Temple's inequality by Wick ordering in two dimensions

(a) A particle in two dimensions has H = −∇² + V with V = x⁴/5 + x²y²/2 + y⁴/2 + x² (ħ²/2m = 1). E₀ is its lowest energy. Enclose E₀ from the mean and variance of H in a Gaussian.
(b) As in (a), with V = x⁴/5 + x²y²/2 + y⁴/2 + x² + y².
(c) As in (a), with V = x⁴/5 + x²y²/2 + y⁴/2 + x² + 4y².

Bounds are rounded outwards (lower ones down, upper ones up), and energy variances are rounded up. Gaps and percentages come from the rounded numbers as printed.

(a) The ground state is unchanged by every reversal of coordinates that keeps V; let E₁ be the next such level. With V₀ = 9x²/4 + 9y²/4,
  V − V₀ = (1/5)(x² + 5y²/4 − 25/8)² + (3/16)(y² − 11/6)² − 31/12
V₀'s first such excited state is the one that grows as x² times its Gaussian, at 3/2 + 3/2 + 3 + 3 = 9, so E₁ ≥ 9 − 31/12 > 32/5 = ρ. If E₁ ≥ ρ, then (H − E₀)(H − ρ) ≥ 0, so a state of mean energy η < ρ and variance σ² gives Temple's bounds η − σ²/(ρ − η) ≤ E₀ ≤ η.

If a Gaussian φ² gives x the variance α, the Wick powers :x²: = x² − α, :x³: = x³ − 3αx and :x⁴: = x⁴ − 6αx² + 3α² are orthogonal, with ⟨(:xⁿ:)²⟩ = n!αⁿ. Mixed powers are their products. In them, the constant term of Hφ/φ is η and the rest gives σ².

Take φ = e^(−x²/2 − y²/2), with variances (1/2, 1/2). Then
  Hφ/φ = x⁴/5 + x²y²/2 + y⁴/2 − y² + 2
    = (1/5):x⁴: + (1/2):x²y²: + (1/2):y⁴: + (17/20):x²: + (3/4):y²: + 43/20
  σ² = (1/5)²(3/2) + (1/2)²(1/4) + (1/2)²(3/2) + (17/20)²(1/2) + (3/4)²(1/2) ≤ 1.14
with 33% of that from :y⁴:. So η = 43/20 and E₀ ≥ 43/20 − 1.14/(32/5 − 43/20) = 3199/1700 > 1.881.

Take φ = e^(−2x²/3 − 2y²/3), with variances (3/8, 3/8). Then
  Hφ/φ = x⁴/5 + x²y²/2 + y⁴/2 − 7x²/9 − 16y²/9 + 8/3
    = (1/5):x⁴: + (1/2):x²y²: + (1/2):y⁴: − (101/720):x²: − (67/144):y²: + 1991/960
  σ² = (1/5)²(243/512) + (1/2)²(81/1024) + (1/2)²(243/512) + (101/720)²(9/32) + (67/144)²(9/32) ≤ 0.224
with 53% of that from :y⁴:. So η = 1991/960 and E₀ ≥ 1991/960 − 0.224/(32/5 − 1991/960) > 2.022.

So 2.022 ≤ E₀ ≤ 2.074, a gap of 2.5% of the zero-point energy. Numerically (uncertified) E₀ ≈ 2.0465. On the same scale the lower bounds 1.881 and 2.022 miss it by 8.1% and 1.2%, and the upper bounds 2.150 and 2.074 by 5.1% and 1.3%.

(b) With V₀ = 9x²/4 + 9y²/4,
  V − V₀ = (1/5)(x² + 5y²/4 − 25/8)² + (3/16)(y² + 5/6)² − 25/12
V₀'s first such excited state is the one that grows as x² times its Gaussian, at 3/2 + 3/2 + 3 + 3 = 9, so E₁ ≥ 9 − 25/12 > 69/10 = ρ.

Take φ = e^(−3x²/4 − 3y²/4), with variances (1/3, 1/3). Then
  Hφ/φ = x⁴/5 + x²y²/2 + y⁴/2 − 5x²/4 − 5y²/4 + 3
    = (1/5):x⁴: + (1/2):x²y²: + (1/2):y⁴: − (41/60):x²: − (1/12):y²: + 221/90
  σ² = (1/5)²(8/27) + (1/2)²(4/81) + (1/2)²(8/27) + (41/60)²(2/9) + (1/12)²(2/9) ≤ 0.204
with 51% of that from :x²:. So η = 221/90 and E₀ ≥ 221/90 − 0.204/(69/10 − 221/90) > 2.4096.

Take φ = e^(−2x²/3 − 3y²/4), with variances (3/8, 1/3). Then
  Hφ/φ = x⁴/5 + x²y²/2 + y⁴/2 − 7x²/9 − 5y²/4 + 17/6
    = (1/5):x⁴: + (1/2):x²y²: + (1/2):y⁴: − (29/180):x²: − (1/16):y²: + 2341/960
  σ² = (1/5)²(243/512) + (1/2)²(1/16) + (1/2)²(8/27) + (29/180)²(9/32) + (1/16)²(2/9) ≤ 0.117
with 63% of that from :y⁴:. So η = 2341/960 and E₀ ≥ 2341/960 − 0.117/(69/10 − 2341/960) > 2.4123.

So 2.4123 ≤ E₀ ≤ 2.4386, a gap of 1.1% of the zero-point energy. Numerically (uncertified) E₀ ≈ 2.42886. On the same scale the lower bounds 2.4096 and 2.4123 miss it by 0.79% and 0.68%, and the upper bounds 2.4556 and 2.4386 by 1.1% and 0.40%.

(c) With V₀ = 16x²/9 + 49y²/9,
  V − V₀ = (1/5)(x² + 5y²/4 − 35/18)² + (3/16)(y² − 34/27)² − 256/243
V₀'s first such excited state is the one that grows as x² times its Gaussian, at 4/3 + 7/3 + 8/3 + 8/3 = 9, so E₁ ≥ 9 − 256/243 > 79/10 = ρ.

Take φ = e^(−3x²/4 − y²), with variances (1/3, 1/4). Then
  Hφ/φ = x⁴/5 + x²y²/2 + y⁴/2 − 5x²/4 + 7/2
    = (1/5):x⁴: + (1/2):x²y²: + (1/2):y⁴: − (29/40):x²: + (11/12):y²: + 1577/480
  σ² = (1/5)²(8/27) + (1/2)²(1/36) + (1/2)²(3/32) + (29/40)²(2/9) + (11/12)²(1/8) ≤ 0.265
with 44% of that from :x²:. So η = 1577/480 and E₀ ≥ 1577/480 − 0.265/(79/10 − 1577/480) > 3.2279.

Take φ = e^(−5x²/8 − 9y²/8), with variances (2/5, 2/9). Then
  Hφ/φ = x⁴/5 + x²y²/2 + y⁴/2 − 9x²/16 − 17y²/16 + 7/2
    = (1/5):x⁴: + (1/2):x²y²: + (1/2):y⁴: + (103/3600):x²: − (47/240):y²: + 43921/13500
  σ² = (1/5)²(384/625) + (1/2)²(64/2025) + (1/2)²(128/2187) + (103/3600)²(8/25) + (47/240)²(8/81) ≤ 0.0512
with 48% of that from :x⁴:. So η = 43921/13500 and E₀ ≥ 43921/13500 − 0.0512/(79/10 − 43921/13500) > 3.2423.

So 3.2423 ≤ E₀ ≤ 3.2535, a gap of 0.34% of the zero-point energy. Numerically (uncertified) E₀ ≈ 3.24963. On the same scale the lower bounds 3.2279 and 3.2423 miss it by 0.67% and 0.23%, and the upper bounds 3.2855 and 3.2535 by 1.1% and 0.12%.